Six neutrons in the 0h11/2 shell with a delta force: bounds on the lowest I = 0 level

Six neutrons occupy one j = 11/2 orbit, a finite basis of 12 states, as in the simplest model of ¹²⁶Sn on a ¹²⁰Sn core. In MeV,
H = −2 n₀ − 0.49 n₂ − 0.26 n₄ − 0.16 n₆ − 0.11 n₈ − 0.06 n₁₀,
where n_J counts the pairs of angular momentum J = 0, 2, …, 10. The pair energies are those of an attractive contact force, scaled and rounded. Bound E, the lowest of the three levels with total spin I = 0.

After allowing for any numerical error, bounds are rounded outwards (lower ones down, upper ones up), and the certificate's collected terms down. Gaps and percentages come from the printed numbers.

⟨H⟩ depends only on the mean n_J ≥ 0, so minimizing it under any conditions that every state obeys bounds E from below. There are 6·5/2 = 15 pairs, so E ≥ 15·(−2) = −30. Written as a sum over pairs, I² fixes X = 6 n₂ + 20 n₄ + 42 n₆ + 72 n₈ + 110 n₁₀ at I(I + 1) + 6·4·j(j + 1) = 858. These sum rules give −14.8680, at n₀ = 36/5 and n₁₀ = 39/5.

The square of the rank-k multipole operator (k = 2, …, 11) can't be negative. Recoupled into pairs, it is G_k = 6 + 2 Σ R_k(J) n_J ≥ 0, with R_k(J) = −12{11/2 11/2 J; 11/2 11/2 k} (a 6j symbol). With v particles unpaired (the seniority), the quasi-spin Casimir gives n₀ = (6 − v)(8 − v)/24. The levels divide into 1 with v = 0, 1 with v = 4 and 1 with v = 6, so n₀ ≤ 2.

Of these 11 inequalities the minimum violates six. Each step imposes the violated one that raises the bound most. Only the closest runners-up are named, and bounds come from the unrounded minima.
1. Imposing n₀ ≤ 2 gives E ≥ −7.1450, at n₀ = 2, n₂ = 11/2 and n₁₀ = 15/2. In its place, G₁₁ (which was −8.4) would give −7.2917, G₃ (which was −15) would give −8.1616 and G₅ (which was −14) would give −9.1021.
2. G₁₁ = 6 − (58786 n₀ + 35530 n₂ + 10659 n₄ + 1463 n₆ + 77 n₈ + n₁₀)/29393 is −4.65 there. Imposing G₁₁ ≥ 0 gives E ≥ −6.0110, at n₀ = 2, n₂ = 31/19, n₈ ≈ 10.59 and n₁₀ ≈ 0.781. In its place, G₃ (which was −10) would give −6.1654 and G₅ (which was −2.9) would give −6.7304.
3. G₃ = 6 − (6006 n₀ + 3198 n₂ − 1058 n₄ − 2730 n₆ + 294 n₈ + 2574 n₁₀)/3003 is −1.44 there. Imposing G₃ ≥ 0 gives E ≥ −6.0096, at n₀ = 2, n₂ = 35/23, n₆ ≈ 2.93, n₈ = 130/23 and n₁₀ ≈ 2.90. In its place, G₇ (which was −5.0) would give −6.0096.
Now all 11 hold. For a certificate, subtract the conditions with rounded multipliers, collect terms, and give all 15 pairs the lowest coefficient:
H ≥ H − 1.3096 (2 − n₀) − 0.24211 G₁₁ − 0.00097131 G₃ − 0.0013187 (X − 858)
≥ −2.946244 − 0.204238 n₀ − 0.204218 n₂ − 0.198919 n₄ − 0.204218 n₆ − 0.204218 n₈ − 0.204217 n₁₀
≥ −2.946244 − 15·0.204238 ≥ −6.0099. The unrounded certificate, which isn't printed, proves the stronger −6.0096.
Leaving out one group at a time, the linear program falls to −7.1450 without the odd-rank G_k, and can spare seniority or the even-rank G_k.

Trial states in this sector bound E from above. The one of seniority 0, with n_J ≈ 2.00, 1.00, 1.80, 2.60, 3.40, 4.20, gives E ≤ −5.9999. One of greatest G₂, with n_J ≈ 1.79, 0.77, 2.89, 2.35, 2.50, 4.70, gives E ≤ −5.6460. The best I = 0 vector in 58 determinants (9 ms), with n_J ≈ 2.00, 1.00, 1.79, 2.60, 3.41, 4.19, gives E ≤ −6.0000. The best vector's excess of 0.0099 MeV over −6.0099 comes from the certificate's terms (multiplier times value in the unrounded state), led by 0.005319·1.79 for n₄ (96%).

For O of the form a†a†a† (T1) or a†a†a (T2), the three-body terms of O†O + OO† ≥ 0 cancel, which leaves 28 matrix conditions on the n_J, of size ≤ 6. Step 3 violates 18, above all T2 at rank 5/2. That one implies −75 n₀ − 42 n₂ + 225 n₄ − 24 n₆ + 46 n₈ − 46 n₁₀ ≥ 0, where step 3 has −158, and this cut alone gives −6.0041. With all 28, a minimum (uncertified) has n_J ≈ 2.00, 1.00, 1.79, 2.60, 3.41, 4.19.
conditions | E ≥ | gap | time
sum rules | −14.8680 | 271% | <1 ms
linear program | −6.0096 | 0.29% | <1 ms
+ T1 | −6.0044 | 0.13% | 20 ms
+ T2 | −6.0001 | 0.0031% | 50 ms
Gaps to the upper bound are shares of the 3.2727 MeV of binding below −2.7273, the mean energy of all states. So −6.0001 ≤ E ≤ −6.0000 MeV, with the lower bound from the T2 row, whose own certificate isn't printed.

Nearby spins have these numbers of levels, two lower bounds and upper bound.
I | levels | linear program | + T1, T2 | E ≤
0 | 3 | −6.01 | −6.01 | −6.00
2 | 4 | −4.66 | −4.54 | −4.48
3 | 3 | −3.74 | −3.55 | −3.16
4 | 6 | −4.60 | −4.49 | −4.26
5 | 3 | −3.67 | −3.49 | −3.21
6 | 7 | −4.51 | −4.41 | −4.15
7 | 4 | −3.56 | −3.40 | −3.15
8 | 6 | −4.39 | −4.28 | −4.10
The ground state lies at or below −6.00. Run on all 17 possible spins, listed or not, the linear program proves that it has I = 0, the least bound among the rest being −4.66 at I = 2.